BHe⁶⁺ at a bond length of 1.5, lowest π state: a lower bound from the local energy, built term by term

An electron moves around two fixed nuclei on the z axis: A, of charge 5, at z = −0.75, and B, of charge 2, at z = 0.75. The boron nucleus is A, not B. The electron's distances are a from A and b from B. E is the lowest level with angular momentum 1 about the z axis. In atomic units, without the constant Coulomb energy between A and B,
  H = −∇²/2 + V, with V = −5/a − 2/b.
A large variational calculation gives E ≈ −4.37308 (computed), and the continuum for this symmetry starts at 0. The task is to prove a lower bound without a basis set.

Use the prolate spheroidal coordinates λ = 2(a + b)/3 and μ = 2(a − b)/3, and let p = λ² − μ², so that λ ≥ 1, −1 ≤ μ ≤ 1 and V = 4μ/p − 28λ/(3p). The lowest state is unique and has no nodes beyond those that its symmetry forces, so it is χ times a function of λ and μ, where χ = x + iy. As ∇²χ = 0, ∇²(χf) = χΔf, where Δf = ∇²f + 2∇χ·∇f/χ. Then
  |∇λ|² = 16(λ² − 1)/(9p), |∇μ|² = 16(1 − μ²)/(9p), ∇λ·∇μ = 0, Δλ = 64λ/(9p), Δμ = −64μ/(9p).

The local energy of φ = χ exp(−S) is
  W = Hφ/φ = V + ΔS/2 − |∇S|²/2.
For any state ψ of this form, integration by parts gives ⟨ψ|H − W|ψ⟩ = ∫|∇ψ − ψ∇φ/φ|²/2 ≥ 0, so E ≥ inf W (Barta's inequality). Here S must be finite inside the region. It may have cusps, but no kink across a surface, which would add a delta function to W. W is concave in the coefficients of S, so optimizing them is a convex problem with one constraint for each configuration, and only a few constraints are active. Adding a multiple of f to S changes W at the rate Δf/2 − ∇S·∇f. It can raise the best bound by at most its coefficient times the sum of these rates, weighted by the active constraints' Lagrange multipliers. Limits are for ε → 0⁺. Where W diverges, the constraint is that its leading coefficient is not negative, and the rates are those of that coefficient. The rates use the printed coefficients. Multipliers and optimized values are only computed. The multipliers add up to 1, apart from those where W diverges, and negligible ones are left out. “Proved” means that W ≥ the bound, with its denominators cleared, was verified rigorously for all configurations by Bernstein subdivision. Proved bounds are rounded down, and the gaps and their percentages come from the bounds and E as printed.

Start with S = αλ + βμ, for which
  W = −8α²(λ² − 1)/(9p) − 8β²(1 − μ²)/(9p) + 4(8α − 21)λ/(9p) + 4(9 − 8β)μ/(9p).
With β = 1.12 and α = 2.63, E ≥ −6.15 is proved, which leaves a gap of 1.8 to the computed E.
At the optimum, the active constraints are:
  (1) λ = 3, μ = 1 (on the axis, 1.5 from B): W = −8α²/9 + 4α/3 − 4β/9 − 3, multiplier 1
  (2) λ = 1, μ = ε − 1 (at A): εW → 16α/9 + 16β/9 − 20/3, multiplier 1.1
  (3) λ = 1 + ε, μ = 1 (at B): εW → 16α/9 − 16β/9 − 8/3, multiplier 0.81
Constraint (1) lies on μ = 1, where
  W = −8α²/9 + 4(9 − 8β)/(9(λ² − 1)) + 4(8α − 21)λ/(9(λ² − 1)).

Each new term comes from a scan of simple ones, with constants sized from the variational wave function. Every candidate in turn is added, with all the coefficients roughly optimized, and one is picked by how much of the gap it closes, with a penalty for a long Δf. The other candidates shown are sampled afterwards, favouring those that gain, but leaving out any that beat it or nearly tie. Pairs of the candidates shown are tried too, though some may be skipped. A pair is kept only if it looks clearly better than those tried that include the term picked and have no tiny coefficient. The search also tries dropping a term that it added earlier, or changing any constant in it. These tries are reported only when they are adopted.

Round 1. About 19 candidates are tried for a term γf, including these:
  f = ln(5 + λ), Δf = (64λ/(5 + λ) − 16(λ² − 1)/(5 + λ)²)/(9p).
  f = μ², Δf = 32(1 − 5μ²)/(9p).
  f = μ²/λ, Δf = 32(1/λ − μ²/λ³ − 6μ²/λ)/(9p).
  f = ln(2 + λ), Δf = (64λ/(2 + λ) − 16(λ² − 1)/(2 + λ)²)/(9p).
With all the coefficients optimized again:
  f | rates at (1), (2), (3) | weighted sum | best γ | bound
  ln(5 + λ) | −0.43, 0.30, 0.30 | 0.14 | no gain (meaning under about 1% of what is left to gain)
  μ² | −0.89, −3.6, −3.6 | −7.8 | −0.33 | −4.51
  μ²/λ | 0.14, −5.3, −5.3 | −10 | −0.57 | −4.70
  ln(2 + λ) | −0.70, 0.59, 0.59 | 0.43 | no gain
Keep μ², so that S = αλ + βμ + γμ².
With γ = −0.33, β = 1.2 and α = 2.1, E ≥ −4.511 is proved, which leaves a gap of 0.14.
At the optimum, the active constraints are:
  (1) λ = 1.58, μ = −0.61 (0.73 from A): multiplier 0.93
  (2) λ = 1.6, μ = 1 (on the axis, 0.45 from B): multiplier 0.07

Round 2. About 18 candidates are tried for a term δf, including these:
  f = μ²/λ.
  f = λ², Δf = 32(5λ² − 1)/(9p). It makes ε²W → −32δ²/9 at λ = 1/ε + 1, μ = 0, so δ = 0.
  f = μ³, Δf = 32(μ − 3μ³)/(3p).
  f = μ⁴/λ², Δf = 32(2μ²/λ² − μ⁴/λ⁴ − 5μ⁴/λ²)/(3p).
With all the coefficients optimized again:
  f | rates at (1), (2) | weighted sum | best δ | bound
  μ²/λ | 0.31, −2.4 | 0.12 | 0.037 | −4.506
  μ³ | −0.76, −6.8 | −1.2 | −0.074 | −4.427
  μ⁴/λ² | 0.49, −2.7 | 0.27 | 0.013 | −4.507
Keep μ³, so that S = αλ + βμ + γμ² + δμ³.
With δ = −0.074, γ = −0.31, β = 1.344 and α = 2.07, E ≥ −4.428 is proved, which leaves a gap of 0.055.
At the optimum, the active constraints are:
  (1) λ = 1.59, μ = −0.43 (0.87 from A): multiplier 0.84
  (2) λ = 1.6, μ = −1 (on the axis, 0.45 from A): multiplier 0.14
  (3) λ = 1.6, μ = 1 (on the axis, 0.45 from B): multiplier 0.02
Constraint (2) lies on μ = −1, where
  W = −8α²/9 + 4(8β − 16γ + 24δ − 9)/(9(λ² − 1)) + 4(8α − 21)λ/(9(λ² − 1)).

Round 3. About 17 candidates are tried for a term ηf, including these:
  f = λ². It makes ε²W → −32η²/9 at λ = 1/ε + 1, μ = 0, so η = 0.
  f = μ⁴/λ².
  f = ln(0.5 + λ), Δf = (64λ/(0.5 + λ) − 16(λ² − 1)/(0.5 + λ)²)/(9p).
  f = λ/(2 + λ), Δf = (64λ/(2 + λ) + 32(1 − 3λ²)/(2 + λ)² + 32(λ³ − λ)/(2 + λ)³)/(9p).
  f = μ/λ, Δf = −32(μ/λ³ + 3μ/λ)/(9p).
  f = μ²/λ.
With all the coefficients optimized again:
  f | rates at (1), (2), (3) | weighted sum | best η | bound
  μ⁴/λ² | 0.33, −2.7, −2.7 | −0.15 | −0.035 | −4.424
  ln(0.5 + λ) | −0.13, −0.22, −0.22 | −0.14 | −0.28 | −4.388
  λ/(2 + λ) | −0.048, −0.081, −0.081 | −0.053 | −0.75 | −4.386
  μ/λ | −0.32, 0.98, −0.98 | −0.15 | −0.050 | −4.421
  μ²/λ | 0.61, −2.4, −2.4 | 0.13 | 0.029 | −4.425
Keep λ/(2 + λ), so that S = αλ + βμ + γμ² + δμ³ + ηλ/(2 + λ).
With η = −0.755, δ = −0.073, γ = −0.305, β = 1.344 and α = 2.184, E ≥ −4.3862 is proved, which leaves a gap of 0.013.
At the optimum, the active constraints are:
  (1) λ = 1.33, μ = −0.43 (0.68 from A): multiplier 0.43
  (2) λ = 2.21, μ = −0.43 (1.3 from A): multiplier 0.43
  (3) λ = 2.2, μ = −1 (on the axis, 0.90 from A): multiplier 0.07
  (4) λ = 1.33, μ = −1 (on the axis, 0.25 from A): multiplier 0.06
  (5) λ = 1.3, μ = 1 (on the axis, 0.23 from B): multiplier 0.01

Round 4. About 12 candidates are tried for a term ζf, including these:
  f = μ/λ.
  f = λ². It makes ε²W → −32ζ²/9 at λ = 1/ε + 1, μ = 0, so ζ = 0.
  f = μ⁶, Δf = 32(5μ⁴ − 9μ⁶)/(3p).
With all the coefficients optimized again:
  f | rates at (1), (2), (3), (4), (5) | weighted sum | best ζ | bound
  μ/λ | −0.21, −0.25, −0.096, 4.1, −5.0 | −0.0085 | no gain
  μ⁶ | 0.51, 0.17, −5.6, −28, −31 | −2.1 | −0.0074 | −4.3768
Keep μ⁶, so that S = αλ + βμ + γμ² + δμ³ + ηλ/(2 + λ) + ζμ⁶.
With ζ = −0.007, η = −0.76, δ = −0.081, γ = −0.2912, β = 1.3668 and α = 2.1813, E ≥ −4.3769 is proved, which leaves a gap of 0.0038.

In all, S = 2.1813λ + 1.3668μ − 0.2912μ² − 0.081μ³ − 0.76λ/(2 + λ) − 0.007μ⁶
gives E ≥ −4.3769. The gap is 0.21% of the first one, and 0.087% of the binding energy. Optimized, all the terms give −4.3768, and leaving out one that was added earlier would give:
  without μ²: −4.84
  without μ³: −4.470
  without λ/(2 + λ): −4.418